Bazley against Temple for (p̄, K⁻, ¹¹B)

With rounded mass ratios and Coulomb forces alone, (p̄, K⁻, ¹¹B) has masses 15/8, 1 and 21 and charges −1, −1 and 5. In the 3D continuum (ħ = 1),
H = 4p₁²/15 + p₂²/2 + p₃²/42 + 1/r₁₂ − 5/r₁₃ − 5/r₂₃.
E is the bottom of the spectrum at zero total momentum.

Final and intermediate bounds are rounded outwards (lower ones down, upper ones up), with the masses around a fixed centre rounded up. Gaps come from the printed bounds.

1. Bazley's projection. Since p₃² = (p₁ + p₂)² = p₁²/2 − p₂² + 2((1/2)p₁ + p₂)², the kinetic energy is at least that of masses 1.80 and 1.05 around a fixed centre. Without 1/r₁₂ the ground state is exp(−9r₁₃ − 21r₂₃/4), at −45/2 − 105/8 = −285/8, and the next level is 315/32 higher. That alone gives E ≥ −35.625. The bare ground state has ⟨r₁₂⟩ = 3/18 + 3/(21/2) − (3·9² + 7·9·(21/4) + 3·(21/4)²)/(2·(57/4)³) ≤ 0.3390, so by Cauchy–Schwarz 1/r₁₂ is at least 1/0.3390 times its projector. That lifts this one state and leaves the next level where it is.
E ≥ −285/8 + min(1/0.3390, 315/32) ≥ −32.676. It also shows that H's second level is at least −25.782.

2. Unscreened exponents. For ψ = exp(−8.61r₁₃ − 4.77r₂₃),
Hψ/ψ = −23416257/700000 + 0.002/r₁₃ − 1/(350r₂₃) + 1/r₁₂ − 1.9557·cos θ, with θ the angle at 3.
1/r₁₃ has mean and standard deviation 8.61, and 1/r₂₃ has 4.77; cos θ has mean 0 and variance 1/3. These are independent. Particle 2's cloud has the potential 1/r − (4.77 + 1/r)e^(−9.54r), and ⟨1/r₁₂²⟩ = ∫k dk/((1 + k²/296.5284)(1 + k²/91.0116))².
⟨1/r₁₂⟩ = 8.61·4.77·(8.61² + 3·8.61·4.77 + 4.77²)/13.38³ ≈ 3.7736498
⟨1/r₁₂²⟩ = 2·41.0697²·96.885/51.3792² − 8·41.0697⁴·ln(8.61/4.77)/51.3792³ ≈ 24.705730, so Var(1/r₁₂) ≈ 10.4653
⟨1/(r₁₂r₁₃)⟩ = 8.61²·4.77·18.15/13.38² ≈ 35.849994, so their covariance is about 3.35887
⟨1/(r₁₂r₂₃)⟩ = 4.77²·8.61·21.99/13.38² ≈ 24.063174, so their covariance is about 6.06286
⟨cos θ/r₁₂⟩ = 41.0697²/13.38³ ≈ 0.704165
H's mean is −23416257/700000 + 0.002·8.61 − (1/350)·4.77 + 3.7736498, between −29.675 and −29.674, so E ≤ −29.674. Its variance, about (0.002·8.61)² + ((1/350)·4.77)² + 1.9557²/3 + 10.4653 + 0.004·3.35887 − (1/175)·6.06286 − 3.9114·0.704165, is at most 8.966.
Temple's inequality, mean − variance/(second level − mean), gives E ≥ −29.675 − 8.966/(29.674 − 25.782) ≥ −31.979.

3. Screened exponents. For ψ = exp(−8.4r₁₃ − 4.2r₂₃),
Hψ/ψ = −29.736 − 0.12/r₁₃ − 0.6/r₂₃ + 1/r₁₂ − 1.68·cos θ.
1/r₁₃ has mean and standard deviation 8.4, and 1/r₂₃ has 4.2.
⟨1/r₁₂⟩ = 8.4·4.2·(8.4² + 3·8.4·4.2 + 4.2²)/12.6³ ≈ 3.422222
⟨1/r₁₂²⟩ = 2·35.28²·88.2/52.92² − 8·35.28⁴·ln(8.4/4.2)/52.92³ ≈ 20.43441, so Var(1/r₁₂) ≈ 8.7228
⟨1/(r₁₂r₁₃)⟩ = 8.4²·4.2·16.8/12.6² = 31.36, so their covariance is about 2.6133
⟨1/(r₁₂r₂₃)⟩ = 4.2²·8.4·21/12.6² = 19.6, so their covariance is about 5.2267
⟨cos θ/r₁₂⟩ = 35.28²/12.6³ ≈ 0.62222
H's mean is −29.736 − 0.12·8.4 − 0.6·4.2 + 3.422222, between −29.842 and −29.841, so E ≤ −29.841. Its variance, about (0.12·8.4)² + (0.6·4.2)² + 1.68²/3 + 8.7228 − 0.24·2.6133 − 1.2·5.2267 − 3.36·0.62222, is at most 8.041.
Temple's inequality gives E ≥ −29.842 − 8.041/(29.841 − 25.782) ≥ −31.824.

4. Retuned exponents, aimed at Temple's bound. For ψ = exp(−8.53r₁₃ − 4.5r₂₃),
Hψ/ψ = −66659149/2100000 − 467/(10500r₁₃) − 2/(7r₂₃) + 1/r₁₂ − (2559/1400)·cos θ.
1/r₁₃ has mean and standard deviation 8.53, and 1/r₂₃ has 4.5.
⟨1/r₁₂⟩ = 8.53·4.5·(8.53² + 3·8.53·4.5 + 4.5²)/13.03³ ≈ 3.611918
⟨1/r₁₂²⟩ = 2·38.385²·93.0109/52.5109² − 8·38.385⁴·ln(8.53/4.5)/52.5109³ ≈ 22.69311, so Var(1/r₁₂) ≈ 9.6472
⟨1/(r₁₂r₁₃)⟩ = 8.53²·4.5·17.53/13.03² ≈ 33.80677, so their covariance is about 2.9971
⟨1/(r₁₂r₂₃)⟩ = 4.5²·8.53·21.56/13.03² ≈ 21.93482, so their covariance is about 5.6812
⟨cos θ/r₁₂⟩ = 38.385²/13.03³ ≈ 0.66602
H's mean is −66659149/2100000 − (467/10500)·8.53 − (2/7)·4.5 + 3.611918, between −29.796 and −29.795, so E ≤ −29.795. Its variance, about ((467/10500)·8.53)² + ((2/7)·4.5)² + (2559/1400)²/3 + 9.6472 − (467/5250)·2.9971 − (4/7)·5.6812 − (2559/700)·0.66602, is at most 6.611.
Temple's inequality gives E ≥ −29.796 − 6.611/(29.795 − 25.782) ≥ −31.444.

Result: −31.444 ≤ E ≤ −29.841. Relative to the trial state's total binding, 29.841, the gaps are 19.4% (no repulsion), 9.5% (Bazley), 7.2% (Temple, unscreened exponents), 6.6% (Temple, screened exponents) and 5.4% (Temple, retuned exponents). A large basis gives −29.879 (uncertified), 1.565 above the lower bound and 0.038 below the upper. By Eckart's inequality, the ground state's weight in exp(−8.4r₁₃ − 4.2r₂₃) is at least (29.841 − 25.782)/(31.444 − 25.782) ≥ 0.71.